Is there a gap in a qubit chain with the moves 0001 ↔ 1010, 0100 ↔ 0111 and 1001 ↔ 1100?

Each site of an infinite chain has the states |0⟩, |1⟩, and H = Σhᵢ, where hᵢ acts on 4 consecutive sites as 2P₁ + P₂ + P₃ + P₄, with orthogonal projectors on
P₁: |0001⟩ − |1010⟩
P₂: 2|0100⟩ − |0111⟩
P₃: |1001⟩ − |1100⟩
P₄: the span of |0010⟩, |1000⟩, |1101⟩
Bound Δ, the infimum of the positive spectrum over all finite defects and domain walls between zero-energy states.

All bounds are rounded outwards (lower ones down, upper ones up). The percentage width comes from the printed bounds, as does the percentage after “at least”, which is rounded down.

Up to period 3, the repeating patterns on which no term acts are 0 and 1.

Upper bounds. H maps a finite defect in such patterns only to other shapes and positions of it, and any positive level among these is at least Δ (z is the Bloch phase per step, tried at ±1). A search of hundreds of defects for low levels gave this example:
- …111 00 111… reaches more than 1000 shapes. Keeping 3, 10, 40, 200, 1000 of them, always adding the narrowest neighbour (widths up to 5, 7, 8, 11, 13), and minimizing ⟨H²⟩/⟨H⟩, which ignores zero modes, gives Δ ≤ 0.257, 0.180, 0.156, 0.138, 0.136, the last at z = 1.

On 5 sites, h₁+h₂ splits the strings on which it acts into connected classes. Those with the lowest nonzero levels are:
00010 10100 10111: [[10,−5,0], [−5,9,−2], [0,−2,1]]/5, characteristic polynomial (x − 1)(5x² − 15x + 1), eigenvalues (15 − √205)/10, 1, (15 + √205)/10
00100 00111 (and 1 more with this spectrum): [[9,−2], [−2,1]]/5, characteristic polynomial 5x² − 10x + 1, eigenvalues (5 − 2√5)/5, (5 + 2√5)/5
00101 (and 4 more with this spectrum): 1
01001 01100 01111: [[13,−5,−4], [−5,5,0], [−4,0,2]]/10, characteristic polynomial x(5x² − 10x + 3), eigenvalues 0, (5 − √10)/5, (5 + √10)/5
10001 11010: [[2,−1], [−1,2]], eigenvalues 1, 3
10010 11000: [[3,−1], [−1,3]]/2, eigenvalues 1, 2
10011 11001 11100: [[1,−1,0], [−1,2,−1], [0,−1,1]]/2, eigenvalues 0, 1/2, 3/2

On 7 sites, h₁+h₂+h₃+h₄ has these lowest classes:
0000100 0000111 0101000 0101011 0101110: [[14,−2,−5,0,0], [−2,6,0,−5,0], [−5,0,14,0,−2], [0,−5,0,5,0], [0,0,−2,0,1]]/5, characteristic polynomial 25x⁵ − 200x⁴ + 515x³ − 465x² + 76x − 3, eigenvalues 0.0602, 0.134, 1.74, 2.21, …
0000101 0101001 0101100 0101111: [[20,−10,0,0], [−10,23,−5,−4], [0,−5,5,0], [0,−4,0,2]]/10, characteristic polynomial 10x⁴ − 50x³ + 63x² − 20x + 1, eigenvalues 0.0613, 0.384, 1.31, 3.25
the 10 strings connected to 0000110: eigenvalues 0.0287, 0.185, 0.287, 0.726, …
the 9 strings connected to 0001000: eigenvalues 0.0661, 0.0742, 0.261, 1.02, …
0100000 0100110 0110010 0111000 0111110: [[18,0,0,−4,0], [0,13,−5,0,−4], [0,−5,20,−5,0], [−4,0,−5,17,0], [0,−4,0,0,2]]/10, characteristic polynomial (x − 1)(100x⁴ − 600x³ + 1175x² − 770x + 39), eigenvalues 0.0552, 1, 1.38, 1.99, …
the 12 strings connected to 1000110: eigenvalues 0.0357, 0.253, 0.698, 0.782, …

Lower bounds. Let εₘ be the least nonzero level of m consecutive terms with open ends. Terms more than 3 apart commute, so their products are ≥ 0, and ‖h‖ ≤ 2. Squaring the block and adding its translates, as Knabe did, then gives Δ ≥ (mεₘ − 3² × 2)/(m − 3), which no length below makes positive. More flexibly, a semidefinite program makes Σᵢⱼhᵢhⱼ/(m − |i − j|) − γΣhᵢ/m + Y⊗1 − 1⊗Y ≥ 0 on the block, where Y acts on the excited states of m − 1 terms, within each class of strings that they connect. Over all translates Y cancels and only distant products are missing, so H² ≥ γH and Δ ≥ γ.
m | largest matrix | εₘ ≥ | in the class of | unknowns in Y | γ | seconds
4 | 12 | 0.0286 | 0000110 | 127 | fails (≈ −0.099) | 0.1
5 | 22 | 0.0385 | 00001101 | 441 | 0.0993 | 0.5
6 | 57 | 0.0430 | 000000011 | 1787 | 0.123 | 3
7 | 119 | 0.0449 | 1000000001 | – | not run | 0.07
8 | 241 | 0.0455 | 10000000011 | – | not run | 0.2

What mattered at m = 6. Each version of that inequality is limited by a worst block state (uncertified), whose products at distance 0, 1, … add up to about the best γ, in units of its energy. With Y = 0 it has ≈0, 15, 35, 1, 48, 1% of its energy on successive terms, whereas Y forces equal shares.
version | % of its energy in the leading parts of h | products by distance | γ
Y = 0 | P₁: 60, P₄: 37, P₂: 2, P₃: 1 | 1.604, 0.484, −1.187, −1.355, ≈0, ≈0 | none
no products beyond distance 3 | P₂: 63, P₄: 26, P₃: 10, P₁: 1 | 1.0065, −0.6184, −0.1630, −0.1880 | 0.0370
full | P₂: 68, P₄: 23, P₃: 8, P₁: 1 | 1.006, −0.630, −0.149, −0.175, 0.054, 0.018 | 0.123

So 0.123 ≤ Δ ≤ 0.136, a width of 9.6% of the upper bound. The level ε₈ ≤ 0.0456, with <1, 1, 3, 7, 14, 30, 26, 19% of its energy on successive terms, lies at least 62% below Δ: the ends put it inside the bulk gap.